Ising model on the rectangular lattice, with J₁, J₂, J₅ and h

The infinite rectangular lattice consists of the integer points (x, y), with metric R² = x² + 2y². Each site has a spin σ = ±1, and H = Σ J σᵢσⱼ − Σ h σᵢ, counting each pair once, with couplings labelled by symmetry class.

class | R² | example | pairs per site
1 | 1 | (0,0) to (1,0) | 1
2 | 2 | (0,0) to (0,1) | 1
5 | 6 | (0,0) to (2,1) | 2

Bound the ground-state energy per site, E₀, for (J₁, J₂, J₅, h) = (3, 2, −1, 9), (3, −1, 1, 5), (6, 5, −6, 2), (1, −1, 1, 2), (4, 1, −1, 1), (−3, 1, −1, 1) and (−5, −1, 1, 1).

With spatial averages M = ⟨σ⟩ and C = ⟨σᵢσⱼ⟩, the energy per site is E = J₁C₁ + J₂C₂ + 2J₅C₅ − hM. An inequality that holds in every state of a small cluster can be averaged over all the cluster's symmetry images. That makes it a linear constraint on these moments in any configuration, periodic or not. Below, a, b, c, … are the values on a cluster's sites, in order, and brackets give the classes of their pairs. Each step adds a constraint that the last optimum violates, and minimizes E again. The steps were picked from a wider search, with the final certificate known.

For (3, 2, −1, 9), E = −9M + 3C₁ + 2C₂ − 2C₅. Term by term, E ≥ −16 at the moments (M, C₁, C₂, C₅) = (1, −1, −1, 1).
On the pair a (0,0), b (1,0) [in class 1], L₁ = ⟨(1−a)(1−b)⟩ = 1 − 2M + C₁ ≥ 0. It was −2 at the last optimum; now linear programming gives E ≥ −10 at (1, 1, −1, 1).
On (0,0), (0,1) [in class 2], L₂ = ⟨(1−a)(1−b)⟩ = 1 − 2M + C₂ ≥ 0. It was −2; now E ≥ −7 at (0, −1, −1, 1).
On the parallelogram a (1,1), b (−1,0), c (0,0), d (0,1) [bc, da in class 1; cd in 2; ab in 5], one of a = b, b ≠ c, c ≠ d, d ≠ a must fail. Their failure rates obey (1 − C₅)/2 + 2(1 + C₁)/2 + (1 + C₂)/2 ≥ 1, or L₃ = 2 + 2C₁ + C₂ − C₅ ≥ 0. It was −2; now E ≥ −20/3 at (1/3, −1/3, −1/3, 1).
On a (0,0), b (1,0), c (2,0), d (0,1), e (1,1), add these lines, whose means follow the arrows:
  −(a + b + d + e) → −4M
  2bc + ab + de → 4C₁
  ad + be → 2C₂
  −2cd → −2C₅
  ae − bd → 0, in a further class 3, with R² = 3
Over 2⁵ states the least sum is −4, so L₄ = 2 − 2M + 2C₁ + C₂ − C₅ ≥ 0. It was −2/3; now E ≥ −13/2 at (1/2, 0, 0, 1).
The certificate is E + 13/2 = (5/2)L₁ + (7/4)L₂ + (1/4)L₄ + (7/4)(1 − C₅), in which no term is negative. From above, a search of periodic cells suggests σ = −1 only where x + 2y ≡ 0 mod 4 (4-site cell). Per cell 2 of 4, 2 of 4 and 0 of 8 pairs are antiparallel, which matches the optimum, so E₀ = −13/2.
Relative to the ordering energy (a uniformly random configuration’s energy minus this one’s), 13/2, the gap went 146%, 54%, 7.7%, 2.6%, 0, and dropping one constraint reopens it to 38% (L₁), 54% (L₂) or 2.6% (L₄). For general couplings the multipliers are (h − 2J₂)/2 on L₁, (2J₂ + h − 2J₁)/4 on L₂, (2J₁ + 2J₂ − h)/4 on L₄ and (h − 2J₁ − 2J₂ − 8J₅)/4 on (1 − C₅). Varying h alone, the proof holds for 4 ≤ h ≤ 10. Below 4 the structure is beaten by σ = −1 only where x + 2y ≡ 0, 1 mod 4 (4-site cell), with moments (0, 0, −1, 1). Above 10 it is beaten by σ = +1 everywhere, with moments (1, 1, 1, 1).

For (3, −1, 1, 5), E = −5M + 3C₁ − C₂ + 2C₅. With L₁ to L₄, E ≥ −6 at (0, −1, 1, −1).
On the parallelogram a (0,1), b (0,0), c (−1,0), d (1,1) [bc, da in 1; ab in 2; cd in 5], one of a = b, b ≠ c, c ≠ d, d ≠ a must fail. Their failure rates obey (1 − C₂)/2 + 2(1 + C₁)/2 + (1 + C₅)/2 ≥ 1, or L₅ = 2 + 2C₁ − C₂ + C₅ ≥ 0. It was −2; now E ≥ −11/2 at (1/2, 0, 1, −1).
On (0,0), (2,1) [in class 5], L₆ = ⟨(1−a)(1−b)⟩ = 1 − 2M + C₅ ≥ 0. It was −1; now E ≥ −13/3 at (1/3, −1/3, 1, −1/3).
The certificate is E + 13/3 = (4/3)L₁ + (5/6)L₅ + (7/6)L₆ + (1/6)(1 − C₂). Take σ = −1 only where x ≡ 0 mod 3 (3-site cell). Per cell 2 of 3, 0 of 3 and 4 of 6 pairs are antiparallel, which matches the optimum, so E₀ = −13/3.
Relative to the ordering energy, 13/3, the gap went 38%, 27%, 0, and dropping one constraint reopens it to 31% (L₁), 38% (L₅) or 27% (L₆). The simpler choice of σ = −1 only where x + y ≡ 0 mod 2 (2-site cell) has moments (0, −1, −1, −1), so the certificate's nonzero term is 1 − C₂ = 2, and it lies (1/6)·2 = 1/3 above the lower bound.

For (6, 5, −6, 2), E = −2M + 6C₁ + 5C₂ − 12C₅. With L₁ to L₆, E ≥ −17 at (0, 0, −1, 1).
The certificate is E + 17 = L₂ + 3L₃ + (1 + C₂) + 9(1 − C₅). Take σ = −1 only where x + 2y ≡ 0, 1 mod 4 (4-site cell). Per cell 2 of 4, 4 of 4 and 0 of 8 pairs are antiparallel, which matches the optimum, so E₀ = −17.
Relative to the ordering energy, 17, dropping one constraint reopens the gap to 24% (L₃). Dropping just L₂ costs nothing. As C₁ = (1/2)L₃ − (1/2)(1 + C₂) − (1/2)(1 − C₅), any configuration within ε of E₀ has −(1/2)ε ≤ C₁ ≤ (1/6)ε.

For (1, −1, 1, 2), E = −2M + C₁ − C₂ + 2C₅. With L₁ to L₆, E ≥ −3 at (0, 0, 1, −1).
The certificate is E + 3 = (1/2)L₅ + L₆ + (1/2)(1 − C₂) + (1/2)(1 + C₅). Take σ = −1 only where x ≡ 0, 1 mod 4 (4-site cell). Per cell 2 of 4, 0 of 4 and 8 of 8 pairs are antiparallel, which matches the optimum, so E₀ = −3.
Relative to the ordering energy, 3, dropping one constraint reopens the gap to 33% (L₅) or 33% (L₆). For general couplings the multipliers are J₁/2 on L₅, h/2 on L₆, (−J₁ − 2J₂)/2 on (1 − C₂) and (4J₅ − J₁ − h)/2 on (1 + C₅). Varying h alone, the proof holds for 0 ≤ h ≤ 3. Above 3 the structure is beaten by σ = −1 only where x ≡ 0 mod 3 (3-site cell), with moments (1/3, −1/3, 1, −1/3).

For (4, 1, −1, 1), E = −M + 4C₁ + C₂ − 2C₅. With L₁ to L₆, E ≥ −5 at (0, −1, 1, 1).
The certificate is E + 5 = (1/2)L₁ + L₃ + (3/2)(1 + C₁) + (1 − C₅). Take σ = −1 only where x ≡ 0 mod 2 (2-site cell). Per cell 2 of 2, 0 of 2 and 0 of 4 pairs are antiparallel, which matches the optimum, so E₀ = −5.
Relative to the ordering energy, 5, dropping one constraint reopens the gap to 20% (L₃). Dropping just L₁ costs nothing. For general couplings the multipliers are h/2 on L₁, J₂ on L₃, (2J₁ − 4J₂ − h)/2 on (1 + C₁) and −J₂ − 2J₅ on (1 − C₅). Varying h alone, the proof holds for 0 ≤ h ≤ 4.

For (−3, 1, −1, 1), E = −M − 3C₁ + C₂ − 2C₅. With L₁ to L₆, E ≥ −6 at (0, 1, −1, 1).
On the parallelogram a (0,0), b (−1,0), c (1,1), d (0,1) [ab, cd in 1; da in 2; bc in 5], one of a = b, b = c, c = d, d ≠ a must fail. Their failure rates obey 2(1 − C₁)/2 + (1 − C₅)/2 + (1 + C₂)/2 ≥ 1, or L₇ = 2 − 2C₁ + C₂ − C₅ ≥ 0. It was −2; now E ≥ −5 at (1, 1, 1, 1).
The certificate is E + 5 = (1/2)L₂ + (1/2)L₇ + 2(1 − C₁) + (3/2)(1 − C₅). Take σ = +1 everywhere. Per cell 0 of 1, 0 of 1 and 0 of 2 pairs are antiparallel, which matches the optimum, so E₀ = −5.
Relative to the ordering energy, 5, the gap went 20%, 0, and dropping one constraint reopens it to 20% (L₇). Dropping just L₂ costs nothing. As C₂ = 1 + L₇ − 2(1 − C₁) − (1 − C₅), and C₂ ≤ 1 always, any configuration within ε of E₀ has 1 − ε ≤ C₂ ≤ 1.

For (−5, −1, 1, 1), E = −M − 5C₁ − C₂ + 2C₅. With L₁ to L₇, E ≥ −8 at (0, 1, 1, −1).
On the parallelogram a (1,1), b (0,1), c (0,0), d (−1,0) [ab, cd in 1; bc in 2; da in 5], one of a = b, b = c, c = d, d ≠ a must fail. Their failure rates obey 2(1 − C₁)/2 + (1 − C₂)/2 + (1 + C₅)/2 ≥ 1, or L₈ = 2 − 2C₁ − C₂ + C₅ ≥ 0. It was −2; now E ≥ −6 at (0, 1, −1, −1).
The certificate is E + 6 = (1/2)L₆ + L₈ + 3(1 − C₁) + (1/2)(1 + C₅). Take σ = −1 only where y ≡ 0 mod 2 (2-site cell). Per cell 0 of 2, 2 of 2 and 4 of 4 pairs are antiparallel, which matches the optimum, so E₀ = −6.
Relative to the ordering energy, 6, the gap went 33%, 0, and dropping one constraint reopens it to 33% (L₈). Dropping just L₆ costs nothing. The simpler choice of σ = +1 everywhere has moments (1, 1, 1, 1), so the certificate's nonzero term is 1 + C₅ = 2, and it lies (1/2)·2 = 1 above the lower bound.

The searches whose results were kept took 0.4 s.